An exciton in a spherical nanocrystal with an ionized donor

An electron (1) and a hole (2) have the mass ratio m₂/m₁ = 7. In excitonic units, without image forces, H = −0.4375∇₁² − 0.0625∇₂² − 1/r₁ + 1/r₂ − 1/r₁₂, in the continuum ball r < 1.5, with ψ = 0 at its wall. Enclose E, the lowest L = 0 level.

Bounds are rounded outwards (lower ones, floors and orbital energies down, and upper ones and Ritz values up). Gaps and differences come from the printed numbers.

With T₁ and T₂ the kinetic terms, 0.4T₁ + 0.04T₂ − 1/r₁₂ is hydrogen-like with 1/μ = 0.355, so it's at least −μ/2 ≥ −1.409. The rest, with 0.6T₁ and 0.96T₂, has independent particles. Their orbitals, bounded by local energies and named as in hydrogen, put floors under the first levels. The last column is an estimate from above, from the largest basis below.
level | orbitals | their energies | floor | Ritz value
1 | 1s 1s | −0.773, 1.513 | −0.669 | 0.490
2 | 1s 2s | −0.773, 2.758 | 0.576 | 1.622
3 | 2p 2p | 1.077, 1.660 | 1.328 | 3.009
4 | 1s 3s | −0.773, 4.403 | 2.221 | 3.285
5 | 2s 1s | 2.444, 1.513 | 2.548 | 4.435
Given a floor ρ under level 2, Temple's inequality is E ≥ ⟨H⟩ − variance/(ρ − ⟨H⟩) for ⟨H⟩ < ρ. Lehmann's method optimizes it, and can use any later floor that exceeds the previous level's Ritz value, as at level 2.

Let x₁, x₂ and x₁₂ be the distances in units of the radius. Trial functions are (1 − x₁)(1 − x₂) times a polynomial Q in them.
Q = 1 has, in the unit ball, ⟨−½∇₁²⟩ = 5, ⟨−½∇₂²⟩ = 5, ⟨1/x₁⟩ = 5/2, ⟨1/x₂⟩ = 5/2 and ⟨1/x₁₂⟩ = 25/14. In H these count 7/18, 1/18, −2/3, 2/3 and −2/3 times. So ⟨H⟩ ≈ 1.9444 + 0.2778 − 1.6667 + 1.6667 − 1.1905, and E ≤ 1.032. That is above the floor 0.576, so Temple's bound is void.
Q = 2 − x₁ + 5x₂ − 2x₁₂ has ⟨−½∇₁²⟩ = 19338/3517, ⟨−½∇₂²⟩ = 21648/3517, ⟨1/x₁⟩ = 10033/3517, ⟨1/x₂⟩ = 6757/3517 and ⟨1/x₁₂⟩ = 20563/10551. So ⟨H⟩ ≈ 2.1383 + 0.3420 − 1.9018 + 1.2808 − 1.2993, and E ≤ 0.560. With variance 0.8568, Temple subtracts 0.8568/0.016: E ≥ −53.0, which is weaker than level 1's floor.
Q = 2 − x₁ + 28x₂ − 8x₁₂ + 3x₁² − 8x₁x₂ − 7x₂² − 2x₁x₁₂ − 7x₂x₁₂ + 5x₁₂² has ⟨−½∇₁²⟩ ≈ 5.80185, ⟨−½∇₂²⟩ ≈ 6.29584, ⟨1/x₁⟩ ≈ 2.97075, ⟨1/x₂⟩ ≈ 1.89134 and ⟨1/x₁₂⟩ ≈ 2.07606. So ⟨H⟩ ≈ 2.2563 + 0.3498 − 1.9805 + 1.2609 − 1.3840, and E ≤ 0.503. With variance 0.2081, Temple subtracts 0.2081/0.0735: E ≥ −2.33, which is weaker than level 1's floor.

All Q up to a given degree, with gaps relative to ⟨1/r₁₂⟩ ≈ 1.39:
degree | functions | level whose floor is used | Lehmann lower | Ritz upper | relative gap | seconds, given the integrals
0 | 1 | – | no bound | 1.032 | – | 0.003
1 | 4 | 2 | −50 | 0.560 | 36 | 0.006
2 | 10 | 2 | −1.5 | 0.502 | 1.4 | 0.009
3 | 20 | 2 | 0.20 | 0.4910 | 0.21 | 0.008
4 | 35 | 2 | 0.430 | 0.48956 | 0.043 | 0.008
5 | 56 | 2 | 0.478 | 0.48937 | 0.0082 | 0.01
7 | 120 | 2 | 0.48870 | 0.48934 | 4.6e-4 | 0.02
9 | 220 | 2 | 0.48922 | 0.48934 | 8.6e-5 | 0.04
The first of these printed bounds to beat the floor −0.669 is at degree 3.

At degree 5, keeping only some powers of x₁₂, with the best Ritz value standing for E:
powers | functions | Lehmann | Ritz | E − Lehmann | Ritz − E
0 only | 21 | no bound | 0.597 | – | 0.11
0, 2, 4 | 34 | −7.1 | 0.513 | 7.6 | 0.024
0, 1 | 36 | −2.4 | 0.503 | 2.9 | 0.014

The best function's kinetic energies are 2.239 and 0.3544, and the central charge contributes −1.968 and 1.250 (uncertified). As the radius varies:
radius | lower | upper
0.9 | 3.53231 | 3.53232
1.2 | 1.39906 | 1.39909
1.5 | 0.48922 | 0.48934